Closed-walk bounds for the Γ-matrix Kitaev model on the simplex-decorated diamond lattice, K = (3, 1)

Spins 3/2, each with five anticommuting Hermitian matrices Γ that square to 1, sit on the infinite diamond lattice with every site replaced by a fully connected group of sites, one for each of its bonds. Its 3D cell has eight sites (A1 to A8), and A4(1,0,0) is A4 shifted by (1,0,0) cells. Each cell's 16 bonds form two symmetry classes:
class 1, K₁ = 3: A1–A2, A1–A6, A1–A8, A2–A6, A2–A8, A3–A4, A3–A5, A3–A7, A4–A5, A4–A7, A5–A7, A6–A8 (making tetrahedra)
class 2, K₂ = 1: A1–A3, A2–A4(1,0,0), A5–A8(0,0,1), A6–A7(0,1,0) (making dimers)
A site uses a different Γ for each of its bonds in H = Σ K ΓᵢΓⱼ. Bound the ground-state energy per site, e, without assuming a flux sector.

Bounds are rounded outwards (lower ones down, upper ones up), and any percentage after “over” down. Gaps come from the printed bounds.

Kitaev's mapping turns H into free Majorana fermions with conserved bond signs uᵢⱼ = −uⱼᵢ = ±1. For the best signs, e = −⟨|ε|⟩/2, averaged over the eigenvalues ε of Mᵢⱼ = iKuᵢⱼ. Row sums show |ε| ≤ 10. The moments μₙ = ⟨εⁿ⟩ count closed walks, and odd loops cancel against their reverses. Let w₁ be the mean product of iu around these loops, from −1 (π flux) to 1:
w₁: A1–A2–A6–A8, six squares a cell
With ΣK² = 28 at A1,
  μ₂ = 28
  μ₄ = 1324 + 486w₁
  μ₆ = 68770 + 42282w₁
  μ₈ = 3743362 + 2870316w₁

Cauchy–Schwarz gives e ≥ −√μ₂/2 ≥ −2.6458. An even polynomial that touches t = |ε| from above at 5 and 6 uses more:
  135900 + 13711t² − 152t⁴ + t⁶ − 79860t = (t − 5)²(t − 6)²(151 + 22t + t²) ≥ 0.
Averaging gives 79860⟨|ε|⟩ ≤ 387330 − 31590w₁, which is at most 418920, at w₁ = −1. So e ≥ −3491/1331 > −2.6229.

For a trial sector, take u = 1 along each bond as listed, but −1 on A1–A8, A3–A5, A6–A8 and A2–A4(1,0,0), repeated in every cell. Then w₁ = −1, and this sector has μ₄ = 838 and μ₆ = 26488. Hölder's inequality gives e ≤ −√(μ₂³/μ₄)/2 ≤ −2.5590, and polynomials under |ε| of degree 8, 12, 16 and 32 give −2.6203, −2.6221, −2.6221 and −2.6221. An uncertified band sum is −2.6222.

Any even polynomial above |ε| on [0, 10] bounds e from below once every loop is given its worst flux. A linear program picks one of each degree, and Sturm's theorem checks it. The last two columns describe the uncertified optimum, and unlike the others use that two loops' signs can fix a third's.
degree | loop types | e ≥ | relative gap to −2.6221 | touches at t | w₁
2 | 0 | −2.6458 | 0.90% | 5.3 | –
4 | 1 | −2.6348 | 0.48% | 5.2, 10.0 | −1
6 | 1 | −2.6225 | 0.015% | 4.5, 5.9 | −1
8 | 1 | −2.6224 | 0.011% | 4.5, 5.9, 10.0 | −1
10 | 3 | −2.6222 | 0.0038% | 4.4, 5.3, 6.1 | −1
12 | 4 | −2.6222 | 0.0038% | 4.4, 5.2, 5.3, 6.1, 10.0 | −1
14 | 18 | −2.6222 | 0.0038% | 4.3, 4.9, 5.1, 5.6, 5.7, 6.1, 6.2 | −1
16 | 107 | −2.6222 | 0.0038% | 4.3, 4.9, 5.1, 5.6, 6.1, 6.2 | −1

The best lower bound is the table's entry for degree 10, from a separate polynomial that isn't printed. So −2.6222 ≤ e ≤ −2.6221. At degree 16, and using that two loops' signs can fix a third's, w₁ ≥ −0.99 would force e ≥ −2.6192, so over 99% of those squares have π flux.